Proving the ground-state spin of a complete bipartite graph of 2 and 5 sites as a site energy varies

The seven sites have one orbital each, and the 10 bonds are 2–3, 1–3, 1–4, 1–5, 1–6, 1–7, 2–4, 2–5, 2–6 and 2–7. The Hamiltonian is H = −t Σ hᵢⱼ + U Σ nᵢ↑nᵢ↓ + V Σ (nᵢ − 1)(nⱼ − 1), where hᵢⱼ = Σσ (c†ᵢσ cⱼσ + h.c.) hops along a bond. Here t = 1, U = 6 and V = 1.5 on the bonds, so energies are in units of t.

Let H(λ) be this Hamiltonian with the energy of sites 3, 4 and 5 lowered by λ. E(S) is the finite model's lowest energy with six electrons and total spin S. Which spin is lowest at each point of 4 ≤ λ ≤ 6?

Lower bounds are rounded down, intervals where the spin is proved are rounded inwards, and those that contain a crossing outwards. Percentages come from the printed intervals.

Values on a grid prove nothing in between, but each E is a minimum of functions linear in λ, and so is concave. It therefore lies above the chord through any two lower bounds, between their points, and below the straight line ⟨H(λ)⟩ of any one trial state, whose slope is that state's occupation of the shifted sites, with a minus sign. The lower bounds below come from verified Cholesky factorizations (the numbers of multiplets are 490 for S = 0, 588 for S = 1 and 140 for S = 2; 1.3 s in all), and the lines from the lowest state at each point, rounded upwards.

λ | E(0) ≥ | line above E(0) | E(1) ≥ | line above E(1) | E(2) ≥ | line above E(2) | other spins ≥
4 | −16.6841 | −2.2041 − 3.6199λ | −16.9654 | −2.9394 − 3.5064λ | −17.1432 | −3.564 − 3.3947λ | −14.5130
5 | −20.4129 | −1.1326 − 3.856λ | −20.5322 | −2.416 − 3.6232λ | −20.5998 | −3.0145 − 3.517λ | −17.4433
5.4 | −21.9826 | −0.3858 − 3.9993λ | −21.9896 | −2.2104 − 3.6628λ | −22.0158 | −2.7781 − 3.5625λ | −18.6201
5.47 | −22.2636 | −0.2264 − 4.0287λ | −22.2620 | 1.3846 − 4.3229λ | −22.2655 | −2.7365 − 3.5701λ | −18.8263
5.5 | −22.3846 | −0.1554 − 4.0416λ | −22.3918 | 1.4214 − 4.3296λ | −22.3726 | −2.7186 − 3.5734λ | −18.9147
5.55 | −22.6026 | 3.9708 − 4.7879λ | −22.6085 | 1.4827 − 4.3407λ | −22.5514 | −2.6889 − 3.5788λ | −19.0620
5.6 | −22.8425 | 4.0844 − 4.8083λ | −22.8258 | 1.5439 − 4.3517λ | −22.7305 | −2.6591 − 3.5841λ | −19.2094
6 | −24.7980 | 5.0074 − 4.9675λ | −24.5835 | 2.0271 − 4.435λ | −24.1725 | −2.4226 − 3.6249λ | −20.3894

The lines above E(2) from λ = 4 and 5 meet at λ ≈ 4.49305, at a height of −18.8166. The nearest rival chord, under E(1), is at −18.7240 there and clears both ends too, so S = 2 on that whole interval. Between λ = 6 and 5.6, the chord under E(1) minus the line 5.0074 − 4.9675λ above E(0) goes from 0.2141 to −0.0152, which gives S = 0 from 6 down to 5.627. Between λ = 5.55 and 5.6, the chord under E(0) minus the line 1.4827 − 4.3407λ above E(1) goes from 0.005585 to −0.01728, which gives S = 1 from 5.55 up to 5.56221. The points were chosen one at a time, each near the middle of a long stretch that was still open. Using every interval's chords and the lines from its two ends, they decide this much:

point added | proved | share of the range left open
4 and 6 | S = 2 on (4, 4.42); S = 0 on (5.82, 6) | 70%
5 | S = 2 on (4, 5.12); S = 0 on (5.77, 6) | 33%
5.5 | S = 2 on (4, 5.36); S = 1 on (5.49, 5.51); S = 0 on (5.64, 6) | 13%
5.6 | S = 2 on (4, 5.36); S = 1 on (5.49, 5.52); S = 0 on (5.57, 6) | 9.0%
5.4 | S = 2 on (4, 5.456); S = 1 on (5.479, 5.527); S = 0 on (5.566, 6) | 3.1%
5.55 | S = 2 on (4, 5.456); S = 1 on (5.479, 5.562); S = 0 on (5.565, 6) | 1.3%
5.47 | S = 2 on (4, 5.47325); S = 0 on (5.47461, 5.47466) and (5.56461, 6); S = 1 on (5.47669, 5.56221) | 0.29%

The quintet and the singlet cross somewhere in 5.47325 ≤ λ ≤ 5.47461. At λ = 5.47 their lines' slopes are −3.5701 and −4.0287, so raising λ favours the singlet. The singlet and the triplet cross somewhere in 5.47466 ≤ λ ≤ 5.47669. At λ = 5.47 their lines' slopes are −4.0287 and −4.3229, so raising λ favours the triplet. The triplet and the singlet cross somewhere in 5.56221 ≤ λ ≤ 5.56461. At λ = 5.55 their lines' slopes are −4.3407 and −4.7879, so raising λ favours the singlet.